A lower bound worked in full for malonaldehyde enol (C₃H₄O₂) with C3–O2 at 1.5 Å, (4e, 4o)

The model geometry is planar Cs, with these bond lengths in Å: C1–O1 1.31; C1–C2 1.36; C2–C3 1.43; C3–O2 1.23; O1–H1 1.00; C1–H2 1.09; C2–H3 1.07; C3–H4 1.10. Angles: O1–C1–C2 124°, C3–C2–C1 120°, O2–C3–C2 124°, H2–C1–C2 122°, H3–C2–C1 121°, H1–O1–C1 107°, H4–C3–C2 116°. Dihedrals: O1–C1–C2–C3 0°, O2–C3–C2–C1 0°, H1–O1–C1–C2 0°. From there C3–O2 is set to 1.5 Å, the pieces moving rigidly. H is the Coulomb Hamiltonian of 4 electrons in the 4 natural orbitals of a ¹A′ CASSCF/6-31G solution, with 17 inner orbitals (15 a′, 2 a″) kept full.

Orbitals (Cs labels; main atomic weights):
1 (a′): σ(C3–O2); O2 2p 60%, C3 2p 29%
2 (a″): π(C3–O2); O2 2p 72%, C3 2p 26%
3 (a″): π*(C3–O2); C3 2p 57%, O2 2p 27%
4 (a′): σ*(C3–O2); C3 2p 35%, O2 2p 35%

With E_pq = Σ_σ a†_pσ a_qσ, and leaving out the constant energy of the nuclei and inner orbitals, H = Σ h_pq E_pq + ½ Σ (pq|rs)(E_pq E_rs − δ_qr E_ps). The integrals below, rounded to whole millihartrees (mEh), define this finite model, whose lower bounds say nothing about the continuum. Those not related to them by permutation symmetry are zero.
h₁₁ = −2336, h₂₂ = −2044, h₃₃ = −1607, h₄₄ = −1713, h₁₄ = −268, h₂₃ = −369
(11|11) = 641, (22|22) = 555, (33|33) = 494, (44|44) = 708, (11|22) = 535, (11|33) = 495, (11|44) = 655, (22|33) = 488, (22|44) = 552, (33|44) = 534
(12|12) = 30, (13|13) = 19, (14|14) = 204, (23|23) = 175, (24|24) = 25, (34|34) = 35
(11|14) = 70, (11|23) = 99, (12|24) = 6, (12|34) = 28, (13|24) = 19, (13|34) = −7, (14|22) = 104, (14|23) = 153, (14|33) = 27, (14|44) = 63, (22|23) = 148, (23|33) = 60, (23|44) = 94, (24|34) = 1

Enclose its lowest singlet energy E by a trial state and a certificate short enough to check.

Energy bounds are rounded outwards (lower ones down, upper ones up), and floors on eigenvalues and the certificate's constant are rounded down. Gaps come from the printed energies.

The determinant Φ with occupations |2200⟩ has E₀ = 2h₁₁ + 2h₂₂ + (11|11) + (22|22) + 4(11|22) − 2(12|12) = −5484. These orthogonal functions have its spin:
E₃₂E₄₁Φ, with squared norm 4 and coupling to Φ −2(13|24) + 4(14|23) = 574
E₃₂²Φ/2, with coupling to Φ (23|23) = 175, lies −2h₂₂ + 2h₃₃ − (22|22) + (33|33) − 4(11|22) + 4(11|33) + 2(12|12) − 2(13|13) = 675 above it
E₄₁²Φ/2, with coupling to Φ (14|14) = 204
E₃₁²E₄₂²Φ/4, with coupling to Φ 0
On Φ and these, H − E₀ has the lower triangle [0; 574, 5470; 175, 556, 675; 204, 556, 0, 1391; 0, 574, 204, 175, 2112]. The coefficients 1, −0.07, −0.19, −0.11, 0.05 give E ≤ −5484 − 104.9254/1.0703 ≤ −5582.03. Full CI, which is numerically exact, gives E ≤ −5587.037, so the correlation energy E₀ − E is 103.037 mEh.

On 4 electrons, H is a sum over pairs of K = (h + h′)/3 + v, where h and h′ act on the pair's two electrons and v is their repulsion. A singlet has on average 3 singlet and 3 triplet pairs. Each costs at least K's lowest eigenvalue for its spin (the D condition). The normalized pair 11 has 2×(−2336)/3 + 641 = −916.3, and 12 has (−2336 − 2044)/3 + 535 ± 30. Here are K's blocks, as rounded lower triangles, each with a floor on its eigenvalues that was proved by exact elimination.
Singlet 11, 14, 22, 23, 33, 44: [−916.3; −27.3, −490.7; 30.0, 8.5, −807.7; 0, 47.0, 35.4, −554.0; 19.0, −9.9, 175.0, −89.1, −577.3; 204.0, −37.2, 25.0, 1.4, 35.0, −434.0] ≥ −994.4
Singlet 12, 13, 24, 34: [−895.0; −24.0, −800.3; 20.7, 181.0, −675.3; 172.0, −69.3, −28.0, −537.7] ≥ −971.3
Triplet 12, 13, 24, 34: [−955.0; −24.0, −838.3; −8.7, −125.0, −725.3; −134.0, 55.3, −30.0, −607.7] ≥ −1003.5
Triplet 14, 23: [−898.7; 9.0, −904.0] ≥ −910.8
So E ≥ −3×994.4 − 3×1003.5 = −5993.7, a gap of 395% of the correlation energy.

Holes give the Q condition. The full shell has the Fock elements F₁₁ = −2336 + 641 + 2×535 − 30 + 2×495 − 19 + 2×655 − 204 = 1422, F₂₂ = −2044 + 555 + 2×535 − 30 + 2×488 − 175 + 2×552 − 25 = 1431, F₃₃ = −1607 + 494 + 2×495 − 19 + 2×488 − 175 + 2×534 − 35 = 1692, F₄₄ = −1713 + 708 + 2×655 − 204 + 2×552 − 25 + 2×534 − 35 = 2213, F₁₄ = 128 and F₂₃ = 224, and the energy tr(h + F) = −942. Its 4 holes have −F for h and the same repulsion, and form 3 singlet and 3 triplet pairs.
Singlet 11, 14, 22, 23, 33, 44: [−307.0; 38.7, −352.7; 30.0, 8.5, −399.0; 0, 47.0, 103.7, −378.0; 19.0, −9.9, 175.0, −20.7, −634.0; 204.0, 28.8, 25.0, 1.4, 35.0, −767.3] ≥ −848.7
Singlet 12, 13, 24, 34: [−386.0; 24.3, −524.0; 67.3, 181.0, −637.7; 172.0, −22.7, 20.3, −732.7] ≥ −809.8
Triplet 12, 13, 24, 34: [−446.0; 24.3, −562.0; −55.3, −125.0, −687.7; −134.0, 8.7, 18.3, −802.7] ≥ −848.8
Triplet 14, 23: [−760.7; 9.0, −728.0] ≥ −763.1
So E ≥ −942 − 3×848.7 − 3×848.8 = −6034.5, a gap of 434%.

Subtracting squares first does better. Let γ_pq = ⟨E_pq⟩ and Γ_pq,rs = Σ_στ ⟨a†_pσ a†_qτ a_sτ a_rσ⟩ = Γ_qp,sr = Γ_rs,pq in a real state, so that ⟨H⟩ = Σ h_pq γ_pq + ½ Σ (pr|qs) Γ_pq,rs. ‖B‖² is ⟨B†B⟩ summed over any spin components, P†_pq = a†_p↑a†_q↓ + a†_q↑a†_p↓ (one term if p = q), and σ_pq = a†_p σ a_q with Pauli's matrices.
s₁ = ‖E₂₃ + 0.78E₁₄ + 0.34E₃₂ + 0.26E₄₁‖² = 0.0676γ₁₁ + 0.1156γ₂₂ + γ₃₃ + 0.6084γ₄₄ + 0.676Γ₁₄,₄₁ + 1.1156Γ₂₃,₃₂ + 0.4056Γ₁₁,₄₄ + 1.0504Γ₁₂,₄₃ + 1.7368Γ₁₃,₄₂ + 0.68Γ₂₂,₃₃
s₂ = ‖σ₁₁ + 0.99σ₄₄ + 0.45σ₁₄‖² = 3γ₁₁ + 3.5478γ₄₄ + 2.7γ₁₄ − 3Γ₁₁,₁₁ − 2.385Γ₁₄,₁₄ − 4.1625Γ₁₄,₄₁ − 2.9403Γ₄₄,₄₄ − 2.7Γ₁₁,₁₄ − 2.673Γ₁₄,₄₄
s₃ = ‖P†₂₂ + 0.57P†₂₃ + 0.14P†₃₃ + 0.08P†₁₄‖² = 1.6822 − 0.0064γ₁₁ − 1.3249γ₂₂ − 0.3445γ₃₃ − 0.0064γ₄₄ − 1.2996γ₂₃ + 0.0064Γ₁₄,₁₄ + 0.0064Γ₁₄,₄₁ + 0.5Γ₂₂,₂₂ + 0.3249Γ₂₃,₂₃ + 0.3249Γ₂₃,₃₂ + 0.0098Γ₃₃,₃₃ + 0.16Γ₁₄,₂₂ + 0.0912Γ₁₄,₂₃ + 0.0912Γ₁₄,₃₂ + 0.0224Γ₁₄,₃₃ + 1.14Γ₂₂,₂₃ + 0.14Γ₂₂,₃₃ + 0.1596Γ₂₃,₃₃
s₄ = ‖E₁₄ − 0.21E₃₃ + 0.17E₃₂ + 0.13E₄₁‖² = 0.0169γ₁₁ + 0.0289γ₂₂ + 0.0441γ₃₃ + γ₄₄ − 0.0714γ₂₃ + 1.0169Γ₁₄,₄₁ + 0.0289Γ₂₃,₃₂ + 0.0441Γ₃₃,₃₃ + 0.26Γ₁₁,₄₄ + 0.34Γ₁₂,₄₃ + 0.0442Γ₁₃,₄₂ − 0.4746Γ₁₃,₄₃ − 0.0714Γ₂₃,₃₃
s₅ = ‖P†₁₁ + 0.23P†₂₂ + 0.15P†₄₄ + 0.12P†₃₃‖² = 1.0898 − γ₁₁ − 0.0529γ₂₂ − 0.0144γ₃₃ − 0.0225γ₄₄ + 0.5Γ₁₁,₁₁ + 0.02645Γ₂₂,₂₂ + 0.0072Γ₃₃,₃₃ + 0.01125Γ₄₄,₄₄ + 0.23Γ₁₁,₂₂ + 0.12Γ₁₁,₃₃ + 0.15Γ₁₁,₄₄ + 0.0276Γ₂₂,₃₃ + 0.0345Γ₂₂,₄₄ + 0.018Γ₃₃,₄₄
s₆ = ‖E₄₄ − 0.96E₃₃ + 0.94E₁₁ − 0.94E₂₂‖² = 0.8836γ₁₁ + 0.8836γ₂₂ + 0.9216γ₃₃ + γ₄₄ + 0.8836Γ₁₁,₁₁ − 1.7672Γ₁₂,₁₂ − 1.8048Γ₁₃,₁₃ + 1.88Γ₁₄,₁₄ + 0.8836Γ₂₂,₂₂ + 1.8048Γ₂₃,₂₃ − 1.88Γ₂₄,₂₄ + 0.9216Γ₃₃,₃₃ − 1.92Γ₃₄,₃₄ + Γ₄₄,₄₄
s₇ = ‖E₁₂ + 0.7E₄₃‖² = γ₂₂ + 0.49γ₃₃ + Γ₁₂,₂₁ + 0.49Γ₃₄,₄₃ + 1.4Γ₁₃,₂₄
s₈ = ‖σ₂₃ + 0.96σ₁₄ − 0.27σ₃₂ − 0.18σ₄₁‖² = 0.0972γ₁₁ + 0.2187γ₂₂ + 3γ₃₃ + 2.7648γ₄₄ − 1.908Γ₁₄,₁₄ − 0.954Γ₁₄,₄₁ − 2.1458Γ₂₃,₂₃ − 1.0729Γ₂₃,₃₂ + 1.0368Γ₁₁,₄₄ + 1.7568Γ₁₂,₃₄ + 0.8784Γ₁₂,₄₃ − 4.0344Γ₁₃,₂₄ − 2.0172Γ₁₃,₄₂ + 1.62Γ₂₂,₃₃
s₉ = ‖E₁₃ + 0.6E₂₄‖² = γ₃₃ + 0.36γ₄₄ + Γ₁₃,₃₁ + 0.36Γ₂₄,₄₂ + 1.2Γ₁₄,₃₂

In ⟨H⟩ − 175s₁ − 20.3s₂ − 96s₃ − 273s₄ − 118s₅ − 14s₆ − 65.9s₇ − 13s₈ − 53.6s₉, these coefficients change:
constant: −1.6822×96 − 1.0898×118 ≥ −290.09
γ₁₁: −2336 − 0.0676×175 − 3×20.3 + 0.0064×96 − 0.0169×273 + 118 − 0.8836×14 − 0.0972×13 ≈ −2308.36
γ₂₂: −2044 − 0.1156×175 + 1.3249×96 − 0.0289×273 + 0.0529×118 − 0.8836×14 − 65.9 − 0.2187×13 ≈ −2019.8
γ₃₃: −1607 − 175 + 0.3445×96 − 0.0441×273 + 0.0144×118 − 0.9216×14 − 0.49×65.9 − 3×13 − 53.6 ≈ −1897.06
γ₄₄: −1713 − 0.6084×175 − 3.5478×20.3 + 0.0064×96 − 273 + 0.0225×118 − 14 − 2.7648×13 − 0.36×53.6 ≈ −2230.46
γ₁₄: −536 − 2.7×20.3 = −590.81
γ₂₃: −738 + 1.2996×96 + 0.0714×273 ≈ −593.75
Γ₁₁,₁₁: 320.5 + 3×20.3 − 0.5×118 − 0.8836×14 ≈ 310.03
Γ₁₂,₁₂: 535 + 1.7672×14 ≈ 559.74
Γ₁₂,₂₁: 30 − 65.9 = −35.9
Γ₁₃,₁₃: 495 + 1.8048×14 ≈ 520.27
Γ₁₃,₃₁: 19 − 53.6 = −34.6
Γ₁₄,₁₄: 655 + 2.385×20.3 − 0.0064×96 − 1.88×14 + 1.908×13 ≈ 701.29
Γ₁₄,₄₁: 204 − 0.676×175 + 4.1625×20.3 − 0.0064×96 − 1.0169×273 + 0.954×13 ≈ −95.63
Γ₂₂,₂₂: 277.5 − 0.5×96 − 0.02645×118 − 0.8836×14 ≈ 214.01
Γ₂₃,₂₃: 488 − 0.3249×96 − 1.8048×14 + 2.1458×13 ≈ 459.44
Γ₂₃,₃₂: 175 − 1.1156×175 − 0.3249×96 − 0.0289×273 + 1.0729×13 ≈ −45.36
Γ₂₄,₂₄: 552 + 1.88×14 = 578.32
Γ₂₄,₄₂: 25 − 0.36×53.6 ≈ 5.7
Γ₃₃,₃₃: 247 − 0.0098×96 − 0.0441×273 − 0.0072×118 − 0.9216×14 ≈ 220.27
Γ₃₄,₃₄: 534 + 1.92×14 = 560.88
Γ₃₄,₄₃: 35 − 0.49×65.9 ≈ 2.71
Γ₄₄,₄₄: 354 + 2.9403×20.3 − 0.01125×118 − 14 ≈ 398.36
Γ₁₁,₁₄: 140 + 2.7×20.3 = 194.81
Γ₁₁,₂₂: 30 − 0.23×118 = 2.86
Γ₁₁,₃₃: 19 − 0.12×118 = 4.84
Γ₁₁,₄₄: 204 − 0.4056×175 − 0.26×273 − 0.15×118 − 1.0368×13 ≈ 30.86
Γ₁₂,₃₄: 38 − 1.7568×13 ≈ 15.16
Γ₁₂,₄₃: 306 − 1.0504×175 − 0.34×273 − 0.8784×13 ≈ 17.94
Γ₁₃,₂₄: 56 − 1.4×65.9 + 4.0344×13 ≈ 16.19
Γ₁₃,₄₂: 306 − 1.7368×175 − 0.0442×273 + 2.0172×13 ≈ 16.22
Γ₁₃,₄₃: 54 + 0.4746×273 ≈ 183.57
Γ₁₄,₂₂: 12 − 0.16×96 = −3.36
Γ₁₄,₂₃: 56 − 0.0912×96 ≈ 47.24
Γ₁₄,₃₂: 38 − 0.0912×96 − 1.2×53.6 ≈ −35.08
Γ₁₄,₃₃: −14 − 0.0224×96 ≈ −16.15
Γ₁₄,₄₄: 126 + 2.673×20.3 ≈ 180.26
Γ₂₂,₂₃: 296 − 1.14×96 = 186.56
Γ₂₂,₃₃: 175 − 0.68×175 − 0.14×96 − 0.0276×118 − 1.62×13 ≈ 18.24
Γ₂₂,₄₄: 25 − 0.0345×118 ≈ 20.93
Γ₂₃,₃₃: 120 − 0.1596×96 + 0.0714×273 ≈ 124.17
Γ₃₃,₄₄: 35 − 0.018×118 ≈ 32.88
Sharing each, unrounded, among its equal moments gives new integrals, and a new K.
Singlet 11, 14, 22, 23, 33, 44: [−918.85; −1.50, −907.28; 2.86, −2.38, −918.52; 0, 6.08, −8.03, −891.55; 4.84, −11.42, 18.24, −52.15, −824.17; 30.86, −11.79, 20.93, 1.41, 32.88, −690.25] ≥ −922.96
Singlet 12, 13, 24, 34: [−918.88; 0.04, −916.14; 11.53, 16.20, −832.73; 16.55, −13.69, −3.96, −812.25] ≥ −922.99
Triplet 12, 13, 24, 34: [−847.08; 0.04, −846.94; 0.47, −0.01, −844.14; −1.39, −0.31, −5.96, −817.67] ≥ −847.18
Triplet 14, 23: [−716.03; 41.16, −800.82] ≥ −817.52
So E ≥ −290.09 − 3×922.99 − 3×847.18 = −5600.60, a gap of 13%, and with the short trial state −5600.60 ≤ E ≤ −5582.03.

What each square buys, with the weights optimized afresh each time:
square | E ≥ with those up to it | E ≥ with all but it
s₁ | −5822 | −5820
s₂ | −5758.4 | −5692.3
s₃ | −5716.5 | −5696.3
s₄ | −5674.6 | −5675.2
s₅ | −5633.9 | −5651.3
s₆ | −5628.5 | −5623.3
s₇ | −5618.0 | −5627.8
s₈ | −5609.5 | −5615.9
s₉ | −5600.3 | −5609.5

A semidefinite program over all squares of aa, a†a† and a†a (DQG) certifies −5591.00 (a gap of 3.8%, in 0.02 s). Adding T1 and T2′, the sums of two squares of cubic operators whose three-electron terms cancel, gives −5587.718 (a gap of 0.66%, in 0.05 s).